One electron on the bare nuclei of C₂H₅PS (SMILES P/C=C\S)

The 9 nuclei of C₂H₅PS are fixed by this idealized Z-matrix, in bohr and degrees:
P1
C2 P1 3.5
C3 C2 2.55 P1 125
S4 C3 3.25 C2 127 P1 0
H5 P1 2.7 C2 98 C3 −55
H6 P1 2.65 C2 99 C3 −155
H7 C2 2.05 P1 118 H5 125
H8 C3 2.05 C2 118 P1 180
H9 S4 2.55 C3 98 C2 −10
One nonrelativistic electron in ℝ³ has H = −½Δ − Σ Zᵢ/rᵢ in atomic units. We enclose the deepest levels of this ion, C₂H₅PS⁴⁷⁺.

Bounds are rounded outwards (lower ones down, upper ones up). Percentages come from the printed numbers.

Near a nucleus Z, the other 8 attract by Φ + U₁ + U₂ + …, where the multipole Uₗ has the angular mean square (Mₗrˡ)²/(2l+1), so M₁ is the field. Its 1s level should be near e = −Z²/2 − Φ. Distances are shown rounded, but all sums use them unrounded.
P1: Φ = 6/3.5 + 6/5.38 + 16/6.52 + 1/2.7 + 1/2.65 + 1/4.82 + 1/7.23 + 1/4.99 ≈ 6.577, so e ≈ −119.077. The fields, 0.49 from C2, 0.38 from S4, 0.21 from C3, 0.14 from H6 and 4 more, combine to M₁ = 1.02; M₂ = 0.164 and M₃ = 0.058.
S4: Φ = 15/6.52 + 6/5.20 + 6/3.25 + 1/6.07 + 1/8.80 + 1/7.01 + 1/4.52 + 1/2.55 ≈ 6.336, so e ≈ −134.336. The fields, 0.57 from C3, 0.35 from P1, 0.22 from C2, 0.15 from H9 and 4 more, combine to M₁ = 1.17; M₂ = 0.216 and M₃ = 0.065.

Cutting space into disjoint balls and their exterior, with Neumann conditions, lowers every level. For a nucleus alone in a ball of radius d, the slopes of hydrogen's regular s and p solutions at Zd give floors, in units of Z²: S (d = 1) has its first two levels above −0.501×256 and −0.126×256; P (d = 1) has its first two levels above −0.501×225 and −0.126×225; C (d = 0.7) has no level under −0.522×36; H (d = 0.6) has no level under −2.557. In S4's ball the others attract by at most Σ Z/(distance − 1) ≈ 15/5.52 + 6/4.20 + 6/2.25 + 1/5.07 + 1/7.80 + 1/6.01 + 1/3.52 + 1/1.55, which rounds up to 8.3. The exterior's potential is harmonic, so it is lowest on some ball's surface. For each ball, here are that attraction, the floors under its first two levels, and the floor under the potential on its surface.
ball | others | first | second | surface
P1 | 8.6 | −121.4 | −37.0 | −23.6
C2 | 14.0 | −32.8 | – | −22.6
C3 | 14.4 | −33.2 | – | −23.0
S4 | 8.3 | −136.6 | −40.6 | −24.3
H9 (the worst H) | 15.3 | −17.9 | – | −17.0
So at most 2 levels lie under ρ = −40.6, set by S4's second level, and the ground energy is at least −136.6, against −1152 for the united atom. The balls tried give no ρ a full hartree above the 1s levels of C, so those aren't enclosed.

With that count, Temple's lower bound lies about σ²/(−40.6 − e) under the energy of a trial function with variance σ². A plain 1s has σ² ≈ M₁²/Z² + 9M₂²/2Z⁴ + 45M₃²/Z⁶. The factor 1 + Σ Uₗ(1/(lZ²) + r/((l+1)Z)), over l ≤ L, cancels those multipoles and gains about 9M₁²/4Z⁴ + 15M₂²/2Z⁶ + 525M₃²/8Z⁸.
P1: σ² ≈ 1.02²/225 + 0.164²/11250 + 0.058²/253125 ≈ 0.0046, and with every remainder bounded it is at most 0.0047, costing 0.0047/78.5 = 6.0×10⁻⁵. Polarizing gains 4.6×10⁻⁵ + 1.8×10⁻⁸ + 8.6×10⁻¹¹, and leaves σ² ≤ 2.7×10⁻⁶, 3.0×10⁻⁸, 1.6×10⁻⁸ for L = 1, 2, 3.
S4: σ² ≈ 1.17²/256 + 0.216²/14564 + 0.065²/372827 ≈ 0.0054, and with every remainder bounded it is at most 0.0054, costing 0.0054/93.7 = 5.8×10⁻⁵. Polarizing gains 4.7×10⁻⁵ + 2.1×10⁻⁸ + 6.5×10⁻¹¹, and leaves σ² ≤ 3.5×10⁻⁶, 2.9×10⁻⁸, 1.6×10⁻⁸ for L = 1, 2, 3.

Lehmann's method treats the 2 functions together: if (H−λ)(H−ρ) is negative on the span of m of them, m levels lie between λ and ρ. Terms between sites are bounded by Cauchy–Schwarz. This and Ritz's upper bounds take 0.2 s of interval arithmetic. The table has each level's enclosure without polarization, its widths before rounding as L grows, and the best enclosure.
level | near | L=0 | widths at L=1, 2, 3 | best | width/Φ
1 | S4 | [−134.335630, −134.335572] | 4×10⁻⁸, 3×10⁻¹⁰, 2×10⁻¹⁰ | [−134.335619475, −134.335619474] | 2×10⁻⁸%
2 | P1 | [−119.076860, −119.076801] | 3×10⁻⁸, 4×10⁻¹⁰, 2×10⁻¹⁰ | [−119.076847244, −119.076847243] | 2×10⁻⁸%

To more digits S4's e is in [−134.3355726, −134.3355725], so level 1 lies between 4.68×10⁻⁵ and 4.70×10⁻⁵ below it. The balls' −136.6 was 1.7% too low.